Grand potential of free fermions on a three-dimensional net with coordination 3, 6 and 7 at T = 1/2

The infinite net has sites A, B and C in each cell (r₁,r₂,r₃). The bonds are A–A(0,0,1), A–B, A–B(−1,0,0), A–B(0,0,−1), A–C, A–C(0,0,−1), B–B(0,0,1), B–C(0,1,0) and their translates, where a bare letter means cell 0. Spinless fermions hop with the one-particle matrix h, whose elements are −1 on every bond, at zero chemical potential. With Boltzmann's constant 1, bound W = −T ln 2 − Ω, where Ω is the grand potential per site.

Bounds are rounded outwards (lower ones down, upper ones up), and the gaps between them come from the printed numbers.

Over h's eigenvalues ε, Ω = ⟨ε⟩/2 − T⟨ln 2cosh(ε/2T)⟩. So W is the mean of g(x) = (1/2) ln cosh(√x) over the spectrum of x = h². As a sum of T ln(1 + x/ν²) over Matsubara frequencies ν, g has derivatives of alternating sign. The absolute entries of h map the site weights (2, 2, 1) to (12, 11, 6), at most 6 times as much, so x ≤ 36.

Summing the squares in a row of hᵏ gives the diagonal of h²ᵏ.
At A, h²: 7×1² = 7; h⁴: 7² + 8×2² + 15×1² = 96; h⁶: 2×16² + 2×15² + 14² + 3×10² + 4×5² + 16×3² + 15×2² + 20×1² = 1782.
At B, h²: 6×1² = 6; h⁴: 6² + 7×2² + 16×1² = 80; h⁶: 2×15² + 3×14² + 8² + 6² + 2×5² + 3×4² + 16×3² + 15×2² + 20×1² = 1460.
At C, h²: 3×1² = 3; h⁴: 3² + 2² + 15×1² = 28; h⁶: 2×10² + 8² + 3×4² + 4×3² + 19×2² + 22×1² = 446; h⁸: 32² + 3×28² + 2×23² + 2×21² + 6×18² + 16² + 2×15² + 10² + 2×8² + 12×6² + 4×5² + 12×4² + 24×3² + 16×2² + 26×1² = 9224.

For k = 0, 1, …, the moments mₖ = ⟨xᵏ⟩ begin 1, 16/3, 68, 3688/3, 26700, 643442, 16507484, 1323303676/3. The means of (36 − x)xᵏ begin 92/3, 124, 3656/3, 17556, 317758, 6656428.

A Gauss, Radau or Lobatto rule replaces the spectrum by a few weighted nodes with the same moments up to order K, fixing none, one or both ends of x's range as nodes. The others are the roots of a polynomial that is orthogonal under the weight which vanishes at those ends. The rule integrates a Hermite interpolant of g, whose remainder has one sign, so rules with a node at 0 give lower bounds and the others upper bounds.
K = 1: Lobatto gives (23/27) g(0) + (4/27) g(36), so W ≥ 0.393.
   Gauss gives g(16/3), so W ≤ 0.814.
K = 2: Radau gives (89/153) g(0) + (64/153) g(51/4), so W ≥ 0.602.
   Radau gives 0.9596 g(93/23) + (89/2205) g(36) ≈ 0.641 + 0.107, so W ≤ 0.748.
K = 3: Lobatto gives 0.5014 g(0) + 0.48208 g(914/93) + 0.01654 g(36) ≈ 0 + 0.5890 + 0.0439, so W ≥ 0.632.
   Gauss, from the roots of 89x² − 1950x + 4348, gives 0.8332 g(2.519) + 0.1668 g(19.39) ≈ 0.390 + 0.309, so W ≤ 0.699.
K = 4: Radau, from the roots of 1087x² − 33078x + 171191, gives 0.40125 g(0) + 0.51887 g(6.612) + 0.079876 g(23.82) ≈ 0 + 0.489 + 0.167, so W ≥ 0.656.
   Radau, from the roots of 12373x² − 217839x + 389135, gives 0.76771 g(2.0175) + 0.2243 g(15.59) + 0.008004 g(36) ≈ 0.3009 + 0.3651 + 0.0212, so W ≤ 0.688.
K = 5: Lobatto, from the roots of 155654x² − 4051593x + 17781288, gives 0.36334 g(0) + 0.52134 g(5.5886) + 0.11129 g(20.44) + 0.0040264 g(36) ≈ 0 + 0.4378 + 0.2130 + 0.0107, so W ≥ 0.661.
   Gauss, from the roots of 412146x³ − 15819719x² + 136727628x − 160137940, gives 0.65395 g(1.385) + 0.29866 g(10.64) + 0.047389 g(26.36) ≈ 0.188 + 0.384 + 0.105, so W ≤ 0.677.

Gaps are relative to the last row's midpoint, W ≈ 0.671, and some odd K are skipped.
K | W ≥ | W ≤ | gap/W
6 | 0.6668 | 0.6746 | 1.2%
7 | 0.6684 | 0.6725 | 0.61%
8 | 0.6697 | 0.6719 | 0.33%
10 | 0.67043 | 0.67104 | 0.091%
12 | 0.67063 | 0.67082 | 0.028%
14 | 0.670697 | 0.670750 | 0.0079%
These rules and 14 exact moments took 0.4 s. The high-temperature series begins 4/3 − 17/6 + 1844/135 − 7565/84 ≈ −77.90, with growing terms. At K = 8, knowing only x ≤ 72 gives W ≤ 0.6723, and having no ceiling W ≤ 0.6725, which multiply the gap by 1.2 and 1.3.

Now reverse the hopping's sign on the A–B(0,0,−1) bonds.
At A, h²: 7×1² = 7; h⁴: 7² + 6×2² + 15×1² = 88; h⁶: 2×16² + 14² + 2×13² + 2×8² + 14×3² + 12×2² + 26×1² = 1374.
At B, h²: 6×1² = 6; h⁴: 6² + 6×2² + 16×1² = 76; h⁶: 3×14² + 2×13² + 8² + 6² + 16×3² + 11×2² + 22×1² = 1236.
At C, h²: 3×1² = 3; h⁴: 3² + 15×1² = 24; h⁶: 3×8² + 2×3² + 13×2² + 24×1² = 286.
The moments become 1, 16/3, 188/3, 2896/3, 51044/3, 980366/3, …, first differing at m₂. With the same K for both models, it takes K = 6 to prove that this lowers Ω, by W ≥ 0.6763 against the old bound, W ≤ 0.6746.